The one-dimensional soft-Coulomb model of [H–He–He–H]³⁺

Three electrons on a continuous line repel by w(r) = 1/√(r² + 1), in atomic units. Fixed nuclei of charges 1, 2, 2 and 1 at x = −4.25, −1.25, 1.75 and 4.25 attract each with v(x) = −1/√((x + 4.25)² + 1) − 2/√((x + 1.25)² + 1) − 2/√((x − 1.75)² + 1) − 1/√((x − 4.25)² + 1). E is the lowest quartet. Nuclear repulsion is not included.

Bounds, including those on v and orbital energies, are rounded outwards (lower ones down, upper ones up). Gaps come from the printed numbers.

Cutting the line at ±11 with Neumann conditions can only lower E, and v ≥ −0.590 outside. With one, two or three electrons out there, their repulsion dropped and the rest bounded as below, the energy is at least −5.029 − 0.590 = −5.619, −2.808 − 2 × 0.590 = −3.988 or −3 × 0.590 = −1.770. So a lower bound for |x| < 11 holds on the whole line, up to −5.619.

At the nuclei, v(−4.25) = −1 − 2/√10 − 2/√37 − 1/√73.25 = −2.078, v(−1.25) = −1/√10 − 2 − 2/√10 − 1/√31.25 = −3.128, v(1.75) = −1/√37 − 2/√10 − 2 − 1/√7.25 = −3.168 and v(4.25) = −1/√73.25 − 2/√31.25 − 2/√7.25 − 1 = −2.217. Inside the cuts, orbitals 1 to 7 have energies of at least −2.808, −2.568, −2.079, −1.841, −1.570, −1.255, −0.999. Dropping w gives E ≥ −2.808 − 2.568 − 2.079 = −7.455.

A preliminary trial state gives E ≤ −6.41. Bazley's inequality w ≥ P[P(w + c)⁻¹P]⁻¹P − c holds for any projection P and shift c > 0. If P keeps the orbital products with energy under the cutoff −6.41 + 3c, all others stay at or above −6.41, and a finite matrix gives the bound. Projected singly, the pairs in the orbitals (1,2,3), even or odd under exchange, would trade means for harmonic means:
pair | number | ⟨w⟩ | 1/⟨1/(w + 0.2)⟩ − 0.2
(1,2) odd | 1 | 0.540 − 0.174 ≈ 0.366 | 0.338
(1,3) odd | 1 | 0.454 − 0.065 ≈ 0.389 | 0.350
(2,3) odd | 1 | 0.444 − 0.080 ≈ 0.364 | 0.304
First order is about −7.455 + 0.366 + 0.389 + 0.364 ≈ −6.336. The cutoff −5.81 keeps 19 quartets and gives −6.425. The best trial state's main configurations in the first eight orbitals have these uncertified weights.
orbitals | energy | in that matrix's lowest state | in the best trial state
(1,2,3) | −2.808 − 2.568 − 2.079 = −7.455 | 0.8751 | 0.8634
(1,2,5) | −2.808 − 2.568 − 1.570 = −6.946 | 0.0794 | 0.0842
(1,3,4) | −2.808 − 2.079 − 1.841 = −6.728 | 0.0382 | 0.0428
(1,2,4) | −2.808 − 2.568 − 1.841 = −7.217 | 0.0058 | 0.0063
(3,4,5) | −2.079 − 1.841 − 1.570 = −5.490 | left out | 0.0005
(1,2,7) | −2.808 − 2.568 − 0.999 = −6.375 | 0.0004 | 0.0004
(2,4,6) | −2.568 − 1.841 − 1.255 = −5.664 | left out | 0.0004
all others | – | 0.0011 | 0.0020

Rayleigh–Ritz with walls at ±11 gives upper bounds, and gaps are relative to w's effect, 1.04.
c | cutoff | Neumann states | lower | upper | gap | time
0.2 | −5.81 | 19 | −6.425 | −6.412 | 1.3% | 0.11 s
0.5 | −4.91 | 58 | −6.4181 | −6.4149 | 0.31% | 0.11 s
1 | −3.41 | 198 | −6.41655 | −6.41591 | 0.062% | 0.11 s
2 | −0.41 | 811 | −6.416158 | −6.416078 | 0.0077% | 0.57 s
So −6.416158 ≤ E ≤ −6.416078. The trial state has ⟨Σw⟩ ≈ 0.957 and largest natural occupations 0.999, 0.994, 0.994, 0.006, with 0.388, 1.074, 1.034 and 0.504 electrons nearest to x = −4.25, −1.25, 1.75 and 4.25.

Moving the four nuclei gives:
spacings | nuclear repulsion | that plus E
2, 2, 1.5 | 5.0061 | [−2.43127, −2.43109]
2.5, 2.5, 2 | 4.0903 | [−2.79815, −2.79786]
3, 3, 2.5 | 3.44355805 | [−2.972600, −2.972519]
3.5, 3.5, 3 | 2.9672 | [−3.06246, −3.06230]
4.5, 4.5, 4 | 2.3179 | [−3.15927, −3.15910]
The total falls at each step outwards.